Closing an energy window from both sides: one C=N bond and one C–H σ bond of the molecule C=NNC with its H5–C1–N2–N3 dihedral at 92°

The molecule C₂H₆N₂ (SMILES C=NNC, with its heavy atoms numbered from the left), turned about its C1–N2 bond so that the dihedral H5–C1–N2–N3 is 92° (from 175°). Bond lengths in Å: C1–N2 1.26; C1–H5 1.07. We keep 6 electrons in 6 localized RHF/6-31G orbitals, and freeze the other 26. Filled in the mean field: 1 = σ(C1–N2), 2 = σ(C1–H5), 3 = π(C1–N2). Empty: 4 = π*(C1–N2), 5 = σ*(C1–H5), 6 = σ*(C1–N2).

H = Σ h_pq E_pq + ½ Σ (pq|rs)(E_pq E_rs − δ_qr E_ps), where E_pq = a_p†a_q + b_p†b_q, and a and b annihilate up and down electrons. Our bounds are for this finite model, defined by these rounded integrals, with h_pq = h_qp, (pq|rs) = (qp|rs) = (rs|pq) and all others zero. Repulsion integrals under 15 were replaced by their mean field. All energies are in millihartree.
h11 = −3758, h22 = −2921, h33 = −2686, h44 = −2456, h55 = −2029, h66 = −2307, h12 = −121, h13 = −56, h14 = 27, h15 = −42, h16 = −6, h23 = −77, h25 = −339, h26 = −122, h34 = −26, h36 = −18, h45 = 107, h46 = 36, h56 = −53
(11|11) = 822, (11|22) = 407, (11|33) = 556, (11|44) = 548, (11|55) = 416, (11|66) = 726, (22|22) = 695, (22|33) = 369, (22|44) = 401, (22|55) = 642, (22|66) = 440, (33|33) = 496, (33|44) = 492, (33|55) = 366, (33|66) = 530, (44|44) = 513, (44|55) = 397, (44|66) = 545, (55|55) = 641, (55|66) = 445, (66|66) = 700
(13|13) = 66, (14|14) = 32, (15|15) = 15, (16|16) = 159, (23|23) = 18, (24|24) = 26, (25|25) = 159, (26|26) = 25, (34|34) = 152, (36|36) = 30, (45|45) = 17, (46|46) = 42, (56|56) = 24
(11|16) = −68, (11|25) = 99, (11|26) = 39, (11|34) = −52, (11|36) = 17, (22|12) = 19, (22|13) = 28, (22|15) = 21, (22|16) = 76, (22|34) = 101, (22|56) = 15, (33|16) = −39, (33|25) = 70, (33|26) = 22, (33|34) = −51, (44|16) = −24, (44|25) = 85, (44|26) = 18, (44|34) = −26, (55|13) = 24, (55|15) = 16, (55|16) = 77, (55|34) = 92, (66|16) = −41, (66|25) = 108, (66|26) = 29, (66|34) = −27
(13|16) = 16, (13|24) = 15, (13|34) = 27, (13|46) = 43, (14|36) = 27, (15|56) = 17, (16|25) = 33, (16|34) = 115, (23|24) = 21, (24|45) = 18, (25|34) = 32, (26|56) = 19

We want a narrow window on the energy E of the lowest singlet. Is the lower bound or the trial state more at fault? The variational 2-RDM (two-electron reduced density matrix) lower bound, or bootstrap, is a semidefinite program. Its unknowns are the one- and two-body moments (expectation values), and it minimizes ⟨H⟩ under conditions that the true state meets. The moments that it finds, the minimizer, need not be those of any state. They can be taken real, and averaged over spin rotations. We start with the sum rules ⟨N⟩ = 6, ⟨E_pq N⟩ = 6⟨E_pq⟩ and ⟨S²⟩ = 0, and with ⟨O†O⟩ ≥ 0 for every O that removes two electrons (the P condition), adds two (Q) or moves one (G). At each step we try further conditions, going on to larger ones, up to a limit, if none gains much. We shortlist them by their results, and from that list keep the cheapest that gains at least half as much as the best. We then try some larger trial states, and take the smallest that would gain more than that condition did. As if full CI were out of reach, we allow at most 148 coefficients.

For orbital 1, say, α1 = a1†a1, β1 = b1†b1, α1′ = 1 − α1, n1 = E11, m1 = 2 − n1, S1 is its spin, and z1, s1 and d1 project on zero, single and double occupation. A configuration lists the number of electrons in each orbital. The upper bound comes from a cheap configuration-interaction (CI) trial state, here CI in the configurations 222000, 220200, 121101, 202020, 022002 and 211110, at −11627.773. Its main configurations, with their weights rounded down, are 222000 94.5%, 220200 3.7%, 202020 0.69%, 121101 0.66%, 022002 0.24%, 211110 0.06%. We start from the minimizer's likeliest configuration, and add others, now and later, in order of their gains in perturbation theory. Numbers are computed in floating point unless they are called proved. Proved bounds are rounded outwards. Unproved energies and gains can be off by 1 in their last digit, as we round them so that they add up. Working uses the printed numbers, an expectation value given without working uses the unrounded moments, and a 0 may be a small number rounded.

Step 1. P, Q and G give −11638.567, which leaves a gap of 10.794. We show a few of the moments, rounded, in units of 10⁻⁴. We mostly pick ones that differ a lot from the trial state's, or that a test below depends on.
moment | meaning | trial state | minimizer
d6 | σ*(C1–N2) doubly occupied | 25 | 41
m3 | holes in π(C1–N2) | 831 | 1107
n4 | electrons in π*(C1–N2) | 831 | 1116
S3·S6 | spin correlation of π(C1–N2) and σ*(C1–N2) | 16 | 26
S4·S6 | spin correlation of π*(C1–N2) and σ*(C1–N2) | −31 | −41
E54 | an electron from π*(C1–N2) to σ*(C1–H5) | 0 | −161
E43² | a pair from π(C1–N2) to π*(C1–N2) | −3786 | −4262
Against the trial state, the minimizer changes the terms of H that move no electrons by +19.65. Among the others, it saves most on moving a pair from π(C1–N2) to π*(C1–N2) (−7.23), then an electron from π*(C1–N2) to σ*(C1–H5) (−3.44), then two electrons from σ(C1–N2) and π(C1–N2) to π*(C1–N2) and σ*(C1–N2) (−3.35).
With K = n4 + n5 + n6 electrons excited, ⟨K(K − 1)⟩/⟨K⟩ would be 1 for double excitations alone. It is 1.00 in the trial state and 1.33 in the minimizer, whose excitations come in larger bunches.

Erdahl's T1 condition is ⟨O†O + OO†⟩ ≥ 0 for any sum O of products of three annihilators. The three-body terms cancel. T2 is like T1, but for products of a creator followed by two annihilators. The negative eigenvalues of the whole T1 matrix, over spin orbitals, add up to −762 in those units, with most weight on products of the orbitals 235 (9%), 346 (7%), 125 (7%) and 146 (6%). Those of T2 add up to −4044, led by 4†25 (4%), 3†34 (3%), 3†25 (3%) and 4†34 (3%).

To find the numbered tests, we scan thousands of simple inequalities at the minimizer, and pick a few that it breaks, favouring short ones with a large estimated gain.

(1) The spin of π(C1–N2) can couple to σ*(C1–N2) only while that holds one electron, and S3·S6 is −¾ in a singlet and ¼ in a triplet. So S3·S6 ≤ ¼ s6.
⟨¼ s6 − S3·S6⟩ = ¼(66) − 26 = −9.5, which is impossible. The trial state gives 0.1.

(2) W = 3 S1·S6 + 2 S4·S6 vanishes unless σ*(C1–N2) has an unpaired electron. If only orbital 1 has one too, W ≥ −9/4, and if only 4 has, W ≥ −3/2. If both have, W is 5/4 in the quartet and −5/4 ± ½√7 in the doublets. So, rounding down, W ≥ −(21/8) s6.
⟨(21/8) s6 + 3 S1·S6 + 2 S4·S6⟩ = (21/8)(66) + 3(−41) + 2(−41) ≈ −32, which is impossible. The trial state gives 6.2. Mixing in 32/38.2 ≈ 84% of the trial state would repair it, so alone it can close at most that much of the gap.

T2′ extends T2 by letting each of its two squares add its own single annihilators, on any of the same orbitals, to O. Braces limit O to some orbitals. Three sets in braces give the orbitals for each of O's three factors. Doublet or quartet limits O to that spin.
A condition's cost is its number of Lagrange multipliers: one for an equation or inequality, and r(r + 1)/2 for each spin block with r rows, which makes 2034 for P, Q and G. Its least eigenvalue is that of its matrix at the current minimizer, in the moments' units, with a row for each distinct product of operators. Its gain is the rise in the bound when we add it and solve again.
To search for good orbitals for a type of condition, we estimate the gains of many choices, solve with up to three of the most promising, and list the best. Other candidates may just take the orbitals of a numbered test. In all we solve with 13 conditions, and list 7.
condition | cost | least eigenvalue | gain
(2) alone | 1 | – | 0.120
(1) alone | 1 | – | 0.059
(1) for every choice of orbitals | 30 | – | 0.101
quartet T2 on {1,4,6} | 45 | −7.3 | 0.242
(2) for every choice of orbitals | 120 | – | 0.164
T2′ on {2}†{2,3}{2,4,5} | 205 | −12 | 0.216
T1 on {2,3,4,5} | 220 | −31 | 0.798
We keep T1 on {2,3,4,5}, and the gap falls to 9.996.

We can also lower the upper bound. The trial state has 8 coefficients, one for each spin-adapted configuration, and we try some with more.
trial state | coefficients | fall in energy
CI with no singly occupied orbital (DOCI) | 20 | −11.831
CI with a fixed number of electrons in each group of orbitals (2 in {1,6}, 2 in {2,5}, 2 in {3,4}) | 37 | 3.296
CI with at most two singly occupied orbitals | 110 | −9.147
CISDT (up to three electrons moved from 222000) | 120 | 4.477
We move to CI with a fixed number of electrons in each group of orbitals (2 in {1,6}, 2 in {2,5}, 2 in {3,4}), at −11631.069, and the gap falls to 6.700.

Step 2. The unit is now 10⁻⁵.
moment | meaning | trial state | minimizer
m3 | holes in π(C1–N2) | 9126 | 11119
n4 | electrons in π*(C1–N2) | 9126 | 11200
z1 | σ(C1–N2) empty | 280 | 392
m1n6 | holes in σ(C1–N2) times electrons in σ*(C1–N2) | 1849 | 2244
E43² | a pair from π(C1–N2) to π*(C1–N2) | −39805 | −43092
⟨K(K − 1)⟩/⟨K⟩ is 1.26, against 1.05 in the trial state.

The negative eigenvalues of T1 add up to −5805, led by 346 (9%), 146 (8%), 134 (8%) and 125 (7%). Those of T2 add up to −28474, led by 6†25 (3%), 1†34 (3%), 1†25 (3%) and 4†34 (3%).

(3) The spin of σ(C1–N2) can't pair fully with π(C1–N2) and σ*(C1–N2) at once. They have spin j ≤ 1, and its product with a spin ½ is at least −(j + 1)/2. So S1·(S3 + S6) ≥ −s1.
⟨s1 + S1·S3 + S1·S6⟩ = 704 + (−358) + (−408) = −62, which is impossible. The trial state gives 11. So alone it can close at most 62/73 ≈ 85% of the gap.

(4) This tests the amplitude for moving a pair from σ(C1–N2) to σ(C1–H5) with the T1 operators u = a1b1a6 and v = a2b2a6, writing (u,v) for ⟨u†v + vu†⟩.
(u,u) = ⟨α1β1α6 + α1′β1′α6′⟩ = ⟨½ n6 + z1 − ½ m1n6⟩ = ½(1488) + 392 − ½(2244) = 14
(v,v) = ⟨α2β2α6 + α2′β2′α6′⟩ = ⟨½ n6 + z2 − ½ m2n6⟩ = ½(1488) + 914 − ½(1005) = 1155.5
(u,v) = ⟨a2†b2†b1a1⟩ = ⟨½ E21²⟩ = ½(607) = 303.5
For O = 4u − v, (O,O) = 16(14) + 1155.5 − 8(303.5) = −1048.5, which is impossible. The trial state gives 1386. So alone it can close at most 1048.5/2434.5 ≈ 43% of the gap.

We solve with 11 conditions, and list 7.
condition | cost | least eigenvalue | gain
(4) alone | 1 | – | 0.094
(3) alone | 1 | – | 0.040
T1 on {1,2,6} | 37 | −66 | 0.122
quartet T2 on {1,4,6} | 45 | −68 | 0.216
(3) for every choice of orbitals | 60 | – | 0.182
quartet T2 on {1,2,3,6}†{1,4,6}{3,4,6} | 300 | −139 | 0.778
T2′ on {3,4,5,6}†{1}{4,6} | 387 | −165 | 0.302
We keep quartet T2 on {1,2,3,6}†{1,4,6}{3,4,6}, and the gap falls to 5.922.

trial state | coefficients | fall in energy
the same CI with 220110, 211200 and 220002 added | 40 | 1.969
CISD (up to two electrons moved from 222000) | 55 | 1.045
multireference CISD (up to two electrons moved from 222000 or 220200) | 85 | 3.218
multireference CISD (up to two electrons moved from 222000, 220200 or 202020) | 112 | 3.587
We move to the same CI with 220110, 211200 and 220002 added, at −11633.038, and the gap falls to 3.953.

Step 3. The unit is now 10⁻⁴.
moment | meaning | trial state | minimizer
m1n6 | holes in σ(C1–N2) times electrons in σ*(C1–N2) | 183 | 212
m2n6 | holes in σ(C1–H5) times electrons in σ*(C1–N2) | 6 | 89
n5n6 | electrons in σ*(C1–H5) times electrons in σ*(C1–N2) | 6 | 82
E21² | a pair from σ(C1–N2) to σ(C1–H5) | 0 | 52
E43² | a pair from π(C1–N2) to π*(C1–N2) | −4151 | −4247
Against the trial state, the minimizer changes the terms of H that move no electrons by +7.73. Among the others, it saves most on moving a pair from π(C1–N2) to π*(C1–N2) (−1.46), then two electrons from σ(C1–N2) and π(C1–N2) to π*(C1–N2) and σ*(C1–N2) (−1.45), then an electron from π*(C1–N2) to σ*(C1–H5) (−1.28).
⟨K(K − 1)⟩/⟨K⟩ is 1.23, against 1.05 in the trial state.

The negative eigenvalues of T1 add up to −426, led by 256 (8%), 134 (8%), 125 (7%) and 146 (7%). Those of T2 add up to −1947, led by 1†25 (3%), 6†25 (3%), 4†34 (3%) and 5†25 (3%).

(5) This tests the amplitude for moving a pair from σ(C1–N2) to σ(C1–H5) with the T1 operators u = a1b1a6, v = a1b3a4 and w = a2b2a6.
(u,u) = ⟨α1β1α6 + α1′β1′α6′⟩ = ⟨½ n6 + z1 − ½ m1n6⟩ = ½(149) + 34 − ½(212) = 2.5
(v,v) = ⟨α1β3α4 + α1′β3′α4′⟩ = ⟨½ n4 + ¼ m1m3 − ¼ m1n4 − ¼ m3n4 − ⅓ S1·S3 + ⅓ S1·S4 − ⅓ S3·S4⟩ = ½(1090) + ¼(93) − ¼(98) − ¼(2057) − ⅓(−35) + ⅓(19) − ⅓(−39) = 60.5
(w,w) = ⟨α2β2α6 + α2′β2′α6′⟩ = ⟨½ n6 + z2 − ½ m2n6⟩ = ½(149) + 90 − ½(89) = 120
(u,v) = ⟨a6†b1†b3a4⟩ = ⟨⅓ E13E64 + ⅙ E63E14⟩ = ⅓(−35) + ⅙(0) ≈ −11.7
(u,w) = ⟨a2†b2†b1a1⟩ = ⟨½ E21²⟩ = ½(52) = 26
(v,w) = 0
For O = 6u + v − w, (O,O) = 36(2.5) + 60.5 + 120 + 12(−11.7) − 12(26) − 2(0) ≈ −182, which is impossible. The trial state gives 181.

We can ask that a few orbitals have a positive reduced density matrix, with only the electron numbers and spins that the other orbitals can complete. Its higher moments are new unknowns, shared with any other condition on those orbitals. A density matrix has a row for each allowed state. Higher moments are chosen to make the least eigenvalue as large as possible, even where kept conditions share them.
We solve with 19 conditions, and list 8.
condition | cost | least eigenvalue | gain
T1 on {1,2}{4,6}{1,2,3} | 157 | −6.8 | 0.282
quartet T2 on {1,4,5,6} | 300 | −7.9 | 0.162
T2′ on {3,4,5,6}†{1}{4,6} | 387 | −5.6 | 0.086
T2′ on {4,5,6}†{1,2}{4,6} | 673 | −6.8 | 0.095
quartet T2 on {3,4,5,6}†{1,4,5,6}{2,4,5,6} | 820 | −9.1 | 0.272
density matrix of {1,4,5,6} | 860 | −0.44 | 0.492
T1 on {1,2,3,4,6} | 875 | −8.8 | 0.638
quartet T2 on {2,3,4,5}†{1,3,4,5,6}{2,3,4,5,6} | 1830 | −14 | 0.773
We keep the density matrix of {1,4,5,6}, and the gap falls to 3.461.

trial state | coefficients | fall in energy
the same CI with 202200, 022200 and 202002 added | 43 | 0.738
the same CI with 202200, 022200, 202002, 220101, 202110, 122100, 112020 and 211020 added | 48 | 1.289
multireference CISD (up to two electrons moved from 222000 or 220200) | 85 | 1.249
multireference CISD (up to two electrons moved from 222000, 220200 or 202020) | 112 | 1.618
We move to the same CI with 202200, 022200 and 202002 added, at −11633.776, and the gap falls to 2.723.

Step 4.
moment | meaning | trial state | minimizer
m3 | holes in π(C1–N2) | 1009 | 1069
n4 | electrons in π*(C1–N2) | 1012 | 1076
m2n4 | holes in σ(C1–H5) times electrons in π*(C1–N2) | 52 | 111
E43² | a pair from π(C1–N2) to π*(C1–N2) | −4118 | −4217
E61E43 | electrons from σ(C1–N2) to σ*(C1–N2) and from π(C1–N2) to π*(C1–N2) | −1448 | −1508

The negative eigenvalues of T1 add up to −252, led by 256 (12%), 134 (11%), 346 (7%) and 146 (7%). Those of T2 add up to −1089, led by 4†34 (5%), 3†34 (4%), 1†25 (3%) and 3†14 (3%).

Three-positivity is ⟨O†O⟩ ≥ 0 for every O with terms of degree one and three, with the three-body moments as new unknowns.
We solve with 9 conditions, and list 5.
condition | cost | least eigenvalue | gain
density matrix of {2,3,4,5} | 860 | −0.18 | 0.278
three-positivity on {2,3,6} | 1094 | −2.8 | 0.022
quartet T2 on {2,3,4,5}†{1,3,4,5,6}{2,3,4,5,6} | 1830 | −9.6 | 0.567
all of T1 | 2695 | −14 | 0.920
quartet T2 on {1,2,4,5,6}†{1,2,4,5,6}{2,3,4,5,6} | 2850 | −9.5 | 0.620
We keep quartet T2 on {2,3,4,5}†{1,3,4,5,6}{2,3,4,5,6}, and the gap falls to 2.156.

trial state | coefficients | fall in energy
the same CI with 202110, 220101 and 122100 added | 46 | 0.383
the same CI with 202110, 220101, 122100, 112020, 211020, 221010, 022020 and 121011 added | 52 | 0.688
multireference CISD (up to two electrons moved from 222000 or 220200) | 85 | 0.511
multireference CISD (up to two electrons moved from 222000, 220200 or 202020) | 112 | 0.880
We move to the same CI with 202110, 220101, 122100, 112020, 211020, 221010, 022020 and 121011 added, at −11634.464, and the gap falls to 1.468.

We stop here, at our limit of four steps.

These four additions cost 3210. Leaving out each addition in turn would lose 0.047, 0.077, 0.286 and 0.567. For comparison, with the last trial state, P, Q and G would leave 1.169 with all of T1 at a cost of 2695, or 0.393 with all of T2′ at a cost of 30201.

For the conditions that we kept, the Lagrange multipliers write H as a constant plus terms with nonnegative expectation values (a sum-of-squares certificate, too long to print). Rounding them and the trial state, checking in exact arithmetic and rounding the result outwards proves −11635.933 ≤ E ≤ −11634.464.
Evaluating the certificate in the trial state shows where the remaining gap is, rounded so as to add up: 0.137 in P, 0.121 in Q, 0.579 in G, 0.072 in T1 on {2,3,4,5}, 0.057 in quartet T2 on {1,2,3,6}†{1,4,6}{3,4,6}, 0.128 in the density matrix of {1,4,5,6} and 0.374 in quartet T2 on {2,3,4,5}†{1,3,4,5,6}{2,3,4,5,6}. Full CI, which is affordable here, gives −11634.782, so 0.318 of the gap is the trial state's own error.